Building a superpotential for a sum of two powers, one function at a time

In the continuum in three dimensions, H = −∇² + V(r) (ħ = 1, mass ½), with V(r) = r⁴ + √r. Bound the lowest level E with ℓ = 0 and with ℓ = 1 by factorizing H. Errors are relative to the kinetic energy.

Bounds are rounded outwards (lower ones down, upper ones up); bounds on L may have an extra margin. Errors come from the printed numbers, unless stated otherwise.

For ℓ = 0 and any φ(r), let A = d/dr − 1/r + φ. On reduced radial functions H = A†A + L, where L = V + φ′ + 2φ/r − φ², so E ≥ inf L (Barta), as A†A ≥ 0. If the solution of Au = 0 has a finite norm and energy, it gives the upper bound ⟨L⟩. Maximizing inf L is a convex problem. Of 36 candidate terms, each step adds the one that does best and can be rounded and proved in interval arithmetic, with near ties going to the shorter formula. A few of the others, picked by rank, are compared with it, using unrounded and uncertified optima. The tables give each step's bounds, L at a few radii, and the time to round and prove the lower bound. Errors are measured from the middle of the node count's interval.

1. Alone, r leaves an error of 18%. Using r/√(4 + r²) instead would make it 1.6 times as large, and using r/(4 + r²) instead would make it 2.2 times as large. With φ = 1.5r, L = 4.5 + √r − 2.25r² + r⁴ ≥ 4.24, tightest at r ≈ 1.0. Here u = r exp(−0.75r²).
2. Adding r e^(−0.25r²) removes 44% of the error. That gain would be 95% as large with r/√(4 + r²), under 1% with √(1 + r) and under 1% with a constant. With φ = 2.2r − 0.71r e^(−0.25r²), L = 6.6 + √r − 4.84r² + r⁴ − 2.13e^(−0.25r²) + 3.479r²e^(−0.25r²) − 0.5041r²e^(−0.5r²) ≥ 4.45, tightest at r ≈ 0 and 1.2. Here u = r exp(−1.1r² − 1.42e^(−0.25r²)).
3. Adding r e^(−r) removes 93% of the error. That gain would be 99% as large with r^(3/2), 95% with √(0.2 + r) and 85% with 1/r. With φ = 2.76r − 1.675r e^(−0.25r²) + 0.48r e^(−r), L = 8.28 + √r − 7.6176r² + r⁴ + 1.44e^(−r) − 0.48r e^(−r) − 2.6496r²e^(−r) − 5.025e^(−0.25r²) + 10.0835r²e^(−0.25r²) − 0.2304r²e^(−2r) + 1.608r²e^(−r(1 + 0.25r)) − 2.805625r²e^(−0.5r²) ≥ 4.695, tightest at r ≈ 0, 0.68 and 1.4.
4. Adding r e^(−4r²) removes 58% of the error. That gain would be 90% as large with r/(0.25 + r²). With φ = 2.826r − 1.87r e^(−0.25r²) + 0.718r e^(−r) − 0.105r e^(−4r²), φ′ = 2.826 + 0.935(r² − 2)e^(−0.25r²) + 0.718(1 − r)e^(−r) + 0.105(8r² − 1)e^(−4r²) and L ≥ 4.7066, tightest at r ≈ 0.37, 0.81 and 1.5.

A validated node count gives 4.714853 < E < 4.714854, with a kinetic energy near 2.61.
step | lower | error | upper | error | L(0.2) | L(0.5) | L(0.85) | L(1.2) | L(2) | time
1 | 4.24 | 18% | 4.86 | 5.6% | 4.86 | 4.71 | 4.32 | 4.43 | 12.91 | 10 ms
2 | 4.45 | 10% | 4.726 | 0.43% | 4.86 | 4.86 | 4.61 | 4.46 | 8.72 | 20 ms
3 | 4.695 | 0.76% | 4.71517 | 0.012% | 4.798 | 4.708 | 4.702 | 4.705 | 5.628 | 50 ms
4 | 4.7066 | 0.32% | 4.71500 | 0.0056% | 4.7291 | 4.7098 | 4.7070 | 4.7184 | 5.316 | 0.1 s

Refitting without one term multiplies the final unrounded error by 71 (r), 18 (r e^(−0.25r²)), 6.0 (r e^(−r)) and 2.4 (r e^(−4r²)).

For ℓ = 1, L = V + φ′ + 4φ/r − φ².

1. Alone, r leaves an error of 14%. Using r/√(25 + r²) instead would make it 1.1 times as large, and using r/(25 + r²) instead would make it 1.3 times as large. With φ = 1.7r, L = 8.5 + √r − 2.89r² + r⁴ ≥ 7.49, tightest at r ≈ 1.2. Here u = r² exp(−0.85r²).
2. Adding r e^(−0.04r²) removes 73% of the error. That gain would be 98% as large with r/√(25 + r²). With φ = 6.4r − 4.8r e^(−0.04r²), L = 32 + √r − 40.96r² + r⁴ − 24e^(−0.04r²) + 61.824r²e^(−0.04r²) − 23.04r²e^(−0.08r²) ≥ 7.97, tightest at r ≈ 1.3. Here u = r² exp(−3.2r² − 60e^(−0.04r²)).
3. Adding e^(−5r) removes 70% of the error. That gain would be about as large with r e^(−25r²). With φ = 7.05r − 5.52r e^(−0.04r²) + 0.008e^(−5r), L = 35.25 + √r − 49.7025r² + r⁴ − 27.6e^(−0.04r²) + 78.2736r²e^(−0.04r²) − 30.4704r²e^(−0.08r²) + 0.032e^(−5r)/r − 0.04e^(−5r) − 0.1128r e^(−5r) + 0.08832r e^(−r(5 + 0.04r)) − 0.000064e^(−10r) ≥ 8.093, tightest at r ≈ 1.2.

A validated node count gives 8.144794 < E < 8.144795, with a kinetic energy near 4.83.
step | lower | error | upper | error | L(0.3) | L(0.75) | L(1.1) | L(1.4) | L(2) | time
1 | 7.49 | 14% | 8.34 | 4.0% | 8.80 | 8.06 | 7.52 | 7.86 | 14.35 | 8 ms
2 | 7.97 | 3.6% | 8.1465 | 0.035% | 8.44 | 8.29 | 8.05 | 7.99 | 8.93 | 30 ms
3 | 8.093 | 1.1% | 8.14522 | 0.0088% | 8.142 | 8.152 | 8.095 | 8.132 | 8.632 | 60 ms

These factorizations alone put the excitation energy between 3.378 and 3.439.